A two-dimensional donor in a lens-shaped cavity and an electric field

Hard parabolas keep an electron to r + z < 2 and r − z < 6, with H = −½∇² − 1/r + 0.05z, in effective atomic units. Enclose E, the lowest level that is odd in y, in the continuum (y, z) plane.

Bounds are rounded outwards (lower ones down, upper ones up), as are the least and greatest ratios before they are added. Gaps come from the printed numbers.

The cavity runs from z = −3 to 1, so the free atom gives E ≥ −2/9 − 0.15.

With ξ = r + z, η = r − z and ψ = y f(ξ)g(η), r(H − ε)ψ/ψ = α(ξ) + β(η) − 1, where
  αf = −ξf″ − 1.5f′ + (0.0125ξ² − ½εξ)f,
  βg = −ηg″ − 1.5g′ + (−0.0125η² − ½εη)g.
For positive f and g that vanish at the wall, min α + min β ≥ 1 proves E ≥ ε, and max α + max β ≤ 1 proves E ≤ ε, since (H − ε)ψ/ψ then has one sign (Barta). Put ξ = 2t in f and η = 6t in g, with derivatives in t from now on. When a quotient's numerator and denominator are expanded in t^j(1 − t)^(n − j), it is a weighted mean of the ratios of their coefficients.

At ε = 0.43:
  αf = −½t f″ − 0.75f′ − (0.43t − 0.05t²)f, and a finite α needs f″(1) = −(3/2)f′(1),
  f = (1 − t)(22 − 11t + t²) = 22 − 33t + 12t² − t³,
  α = (24.75 − 14.71t + 5.83t² − 0.98t³ + 0.05t⁴)/(22 − 11t + t²),
  with ratios 24.75/22 ≈ 1.1250, 84.29/77 ≈ 1.0947, 110.2/100 ≈ 1.1020, 65.55/57 ≈ 1.1500, 14.94/12 ≈ 1.2450.
  βg = −(1/6)t g″ − 0.25g′ − (1.29t + 0.45t²)g, and a finite β needs g″(1) = −(3/2)g′(1),
  g = (1 − t)(20 + 27t − 3t² − 18t³ − 2t⁴ + 4t⁵) = 20 + 7t − 30t² − 15t³ + 16t⁴ + 6t⁵ − 4t⁶,
  β = (−1.75 − 2.55t + 5.67t² − 6.78t³ − 1.43t⁴ + 10.68t⁵ − 4.26t⁶ − 1.8t⁷)/(20 + 27t − 3t² − 18t³ − 2t⁴ + 4t⁵),
  with ratios −1.75/20 ≈ −0.0875, −14.8/167 ≈ −0.0886, −46.38/579 ≈ −0.0801, −77.93/1072 ≈ −0.0727, −84.1/1136 ≈ −0.0740, −52.59/685 ≈ −0.0768, −13.51/217 ≈ −0.0623, −2.22/28 ≈ −0.0793.
Since 1.094 − 0.089 > 1, E ≥ 0.43.

At ε = 0.48:
  αf = −½t f″ − 0.75f′ − (0.48t − 0.05t²)f,
  f = (1 − t)(44 − 21t + t³) = 44 − 65t + 21t² + t³ − t⁴,
  α = (48.75 − 24.87t + 3.28t² − 1.05t³ − 0.48t⁴ + 0.05t⁵)/(44 − 21t + t³),
  with ratios 48.75/44 ≈ 1.1080, 218.88/199 ≈ 1.0999, 391.3/356 ≈ 1.0992, 347.07/315 ≈ 1.1018, 151.53/138 ≈ 1.0980, 25.68/24 ≈ 1.0700.
  3βg = −0.5t g″ − 0.75g′ − (4.32t + 1.35t²)g,
  g = (1 − t)(5 + 9t − t² − 6t³ + t⁵) = 5 + 4t − 10t² − 5t³ + 6t⁴ + t⁵ − t⁶,
  β = (−3 + 0.4t + 2.62t² − 13.58t³ + 7.77t⁴ + 8.1t⁵ − 4.32t⁶ − 1.35t⁷)/[3(5 + 9t − t² − 6t³ + t⁵)],
  with ratios −3/15 ≈ −0.2000, −20.6/132 ≈ −0.1561, −57.98/474 ≈ −0.1223, −99.48/897 ≈ −0.1109, −117.35/963 ≈ −0.1219, −80.87/585 ≈ −0.1382, −24.63/186 ≈ −0.1324, −3.36/24 ≈ −0.1400.
Since 1.108 − 0.110 < 1, E ≤ 0.48.

Polynomials fitted to flatten α and β do better, and are checked exactly. Numerical solutions guide the fits and each ε. The ranges are taken at ε ≈ E, and gaps are relative to the rise 0.679 above the free level. Degree 2 gave no enclosure.
degree | range of α | range of β | lower | upper | relative gap | seconds
3 | 0.054 | 0.18 | 0.34 | 0.55 | 0.31 | 0.2
4 | 0.0067 | 0.13 | 0.40 | 0.52 | 0.18 | 0.1
6 | 1.7e-5 | 0.0022 | 0.4556 | 0.4573 | 0.0025 | 0.1
8 | 1.7e-8 | 6.8e-6 | 0.4564831 | 0.4564880 | 7.2e-6 | 0.2
11 | 8.2e-13 | 3.0e-8 | 0.456485519 | 0.456485541 | 3.2e-8 | 0.2
α and β approach the separation constants 1.109 and −0.109 (uncertified).

Varying the coefficient of z:
coefficient of z | lower | upper
−0.05 | 0.56119 | 0.56120
0 | 0.50965 | 0.50966
0.05 | 0.45648 | 0.45649
0.1 | 0.40168 | 0.40169
E is concave in that coefficient, so at 0.05 the chords give −1.097 ≤ ⟨z⟩ ≤ −1.063.